Making a bootstrap see the offset charge of a Cooper-pair box with Josephson energy −2 cos φ − 3 sin 2φ + 0.5 cos 4φ

An island has H = 4(n − g)² + V in units of e²/2C, with V = −2 cos φ − 3 sin 2φ + 0.5 cos 4φ and offset charge g = 0.5. The phase has period 2π, and n = −i d/dφ counts Cooper pairs, with no cut-off. Bound the ground energy E₀.

Bounds, including those on the charging energy, ε and the shift, are rounded outwards (lower ones down, upper ones up). Gaps and percentages come from the printed numbers.

The charging energy is 4n² − 4n + 1. With u = exp(iφ), n − g has the same commutators as n, so squares alone can't prove more than the ground energy at g = 0. But charges are integers, which makes P = n(n − 1) nonnegative.

Subtracting
  0.3n(n − 1)
leaves the charging energy 3.7n² − 3.7n + 1, which is at least 0.075 for all real n. Its offset can only raise the energy, so E₀ ≥ 0.075 + min ε, where ε is the local energy of any exp F under 3.7n² + V. Take
  F = 0.23 cos φ + 0.2 sin 2φ
  ∂F = −0.23 sin φ + 0.4 cos 2φ
  ε = −0.393865 − 1.149 cos φ − 0.3404 sin φ + 0.097865 cos 2φ − 0.04 sin 2φ + 0.3404 sin 3φ + 0.204 cos 4φ
A sum of squares proves ε ≥ −1.58, so E₀ ≥ −1.505. With more harmonics,
  F = 0.46 cos φ + 0.17 sin φ + 0.17 sin 2φ − 0.01 sin 3φ
  ε = −0.66045 − 0.47412 cos φ + 0.05032 sin φ + 0.356865 cos 2φ − 0.1436 sin 2φ − 0.21386 cos 3φ + 0.24568 sin 3φ + 0.30501 cos 4φ − 0.05106 sin 4φ + 0.03774 cos 5φ − 0.001665 cos 6φ
Now ε ≥ −1.27, so E₀ ≥ −1.195.

Level L imposes ⟨O†O⟩ ≥ 0 on products of up to L of V's exponentials, or up to L − 1 and one charge, and ⟨O†PO⟩ ≥ 0 on products of up to L − 1. The duals are checked exactly. The gap is the distance to the best upper bound, relative to the shift E₀(g) − E₀(0) ≈ 0.279.

L | free moments | lower bound without P | with P | gap | seconds
1 | 22 | −1.04 | −1.01 | 1.8 | 0.04
2 | 68 | −0.793 | −0.527 | 0.048 | 0.4
3 | 116 | −0.79274125 | −0.51349707 | 2.9×10⁻⁶ | 3

A trial state with |n| ≤ 30 gives E₀ ≤ −0.51349627. At g = 0, the last bound without P and a similar trial state put E₀(0) in [−0.79274125, −0.79274124], so the shift lies in [0.27924417, 0.27924498]. At level 2 the heaviest term with P is about 1.3 O†PO, with O ≈ 1 + 0.9i − 0.2u − 0.2iu⁻¹, rounded to tenths and without any smaller terms.

kept at level 3 (selected cases) | lower bound | part of the full gain
no P | −0.7928 | 0%
only ⟨P⟩ ≥ 0 | −0.7777 | 5.4%
⟨O†PO⟩ with up to one exponential | −0.5256 | 95.7%
everything | −0.5135 | 100%

The last optimum without P has ⟨n⟩ = g and ⟨n(n − 1)⟩ = −0.055, which no integer charge allows.

As the offset varies:

g | E₀, from level 3 and a trial state
0.1 | [−0.770911, −0.770910]
0.2 | [−0.709988, −0.709987]
0.3 | [−0.625363, −0.625361]
0.4 | [−0.546717, −0.546715]